Bound states of a network with five attractive vertices and one lead

The wires are AB, BD, DG, EH, GJ, HI, JK, JM, KN, LM of length 1; AC, CE, EF, IL of length 2. A half-infinite lead starts at M. A continuous ψ has the energy ∫ψ′² + Σαψ(vertex)², with α = −1 at C; α = −1/2 at F, G, H and K; α = 0 at J and N; α = 1 at D and M; α = 2 at A, B and I; α = 3 at E and L. Count the levels λ = −κ² below the continuum, and bound them.

Bounds on λ and κ are rounded outwards (lower ones down, upper ones up), and for the supersolution κ coth κℓ is rounded down and κ/sinh κℓ up. Percentages and factors come from the printed bounds, and are rounded up.

For given vertex values, named after the vertices, the least energy is approached with ψ linear on the wires and nearly constant on the leads:

7A²/2 + 4B² + 3D² + 5E² + 3G²/2 + 3H²/2 + 7I²/2 + 3J² + 3K²/2 + 9L²/2 + 3M² + N² − 2AB − AC − 2BD − CE − 2DG − EF − 2EH − 2GJ − 2HI − IL − 2JK − 2JM − 2KN − 2LM
= (N − K)² + (1/2)(K − 2J)² + (7/2)(A − 2B/7 − C/7)² + (26/7)(B − C/26 − 7D/26)² − (1/13)(C + D/2 + 13E/2)² + (11/4)(D + E/11 − 4G/11)² + (25/22)(G + 2E/25 − 22J/25)² + (3/2)(H − 2E/3 − 2I/3)² + (17/6)(I − 4E/17 − 3L/17)² + (3/25)(J + 2E/3 − 25M/3)² + (75/17)(L − 2E/75 − 17M/75)² − (139/25)(M − 16E/139)² + (2061/278)(E − 139F/2061)² − (139/4122)F².

With three negative squares, there are exactly three negative levels.

Cutting every wire at its midpoint lowers all levels, and forcing ψ = 0 at a vertex's neighbours raises the lowest. Either way, each attractive vertex is left at the centre of a star, whose κ solves one equation.

vertex | cut star | pinned star
C | κ[2 tanh(κ)] = 1, κ ≤ 0.772 | unbound: Σ1/ℓ = 1 ≥ 1
F | κ[tanh(κ)] = 1/2, κ ≤ 0.772 | unbound: Σ1/ℓ = 1/2 ≥ 1/2
G, H, K | κ[2 tanh(κ/2)] = 1/2, κ ≤ 0.723 | unbound: Σ1/ℓ = 2 ≥ 1/2

So λ₁ ≥ −0.596. No pinned star binds, though the network does.

For given vertex values, the least energy plus κ²∫ψ² is a quadratic form. Its matrix Q has the diagonal α + κ×(leads) + Σκ coth κℓ and the off-diagonals −κ/sinh κℓ. At κ = 0.37, (κ coth κℓ, κ/sinh κℓ) is (1.045, 0.978) for ℓ = 1; (0.588, 0.458) for ℓ = 2. Rounded down and applied to (7, 3, 47, 3, 11, 58, 5, 9, 3, 5, 8, 1, 2, 8), Q gives

A: 3.633×7 − 0.978×3 − 0.458×47 = 0.971
B: 4.090×3 − 0.978×(7 + 3) = 2.49
C: 0.176×47 − 0.458×(7 + 11) = 0.028
D: 3.090×3 − 0.978×(3 + 5) = 1.446
E: 5.221×11 − 0.458×(47 + 58) − 0.978×9 = 0.539
F: 0.088×58 − 0.458×11 = 0.066
G: 1.590×5 − 0.978×(3 + 5) = 0.126
H: 1.590×9 − 0.978×(11 + 3) = 0.618
I: 3.633×3 − 0.978×9 − 0.458×1 = 1.639
J: 3.135×5 − 0.978×(5 + 8 + 2) = 1.005
K: 1.590×8 − 0.978×(5 + 8) = 0.006
L: 4.633×1 − 0.458×3 − 0.978×2 = 1.303
M: 3.460×2 − 0.978×(5 + 1) = 1.052
N: 1.045×8 − 0.978×8 = 0.536

Such a positive vector with no negative row (a supersolution) makes Q positive semidefinite, so λ₁ ≥ −0.1369. In general Q has one negative pivot for each level below −κ². Take the pivots from A to N.

At κ = 0.362 they are 3.63, 3.82, 0.107, 2.83, 3.24, 0.019, 1.24, 0.294, 0.372, 2.28, 1.17, 4.04, 2.58, 0.168, and at 0.361 the negative one is I's −0.62, so −0.13105 ≤ λ₁ ≤ −0.13032.
At κ = 0.181 they are 3.53, 3.74, −0.030, 2.80, 13.0, 0.0033, 1.15, 1.01, 2.55, 2.16, 1.06, 4.44, 2.33, 0.0022, and at 0.18 the negative ones are C's −0.030 and N's −0.00078, so −0.03277 ≤ λ₂ ≤ −0.03240.
At κ = 0.166 they are 3.53, 3.74, −0.037, 2.79, 11.5, −0.0028, 1.18, 2.08, 3.05, 2.18, 1.06, 4.45, 2.31, 0.00054, and at 0.165 the negative ones are C's −0.037, F's −0.0031 and N's −0.00047, so −0.02756 ≤ λ₃ ≤ −0.02722.

Against those upper bounds, κ² of the deepest cut stars overstates the binding energies by at most a factor of 4.6, a factor of 19 and a factor of 20, and the supersolution, with κ set just above the numerical ground state's, overstates the first by at most 5.1%.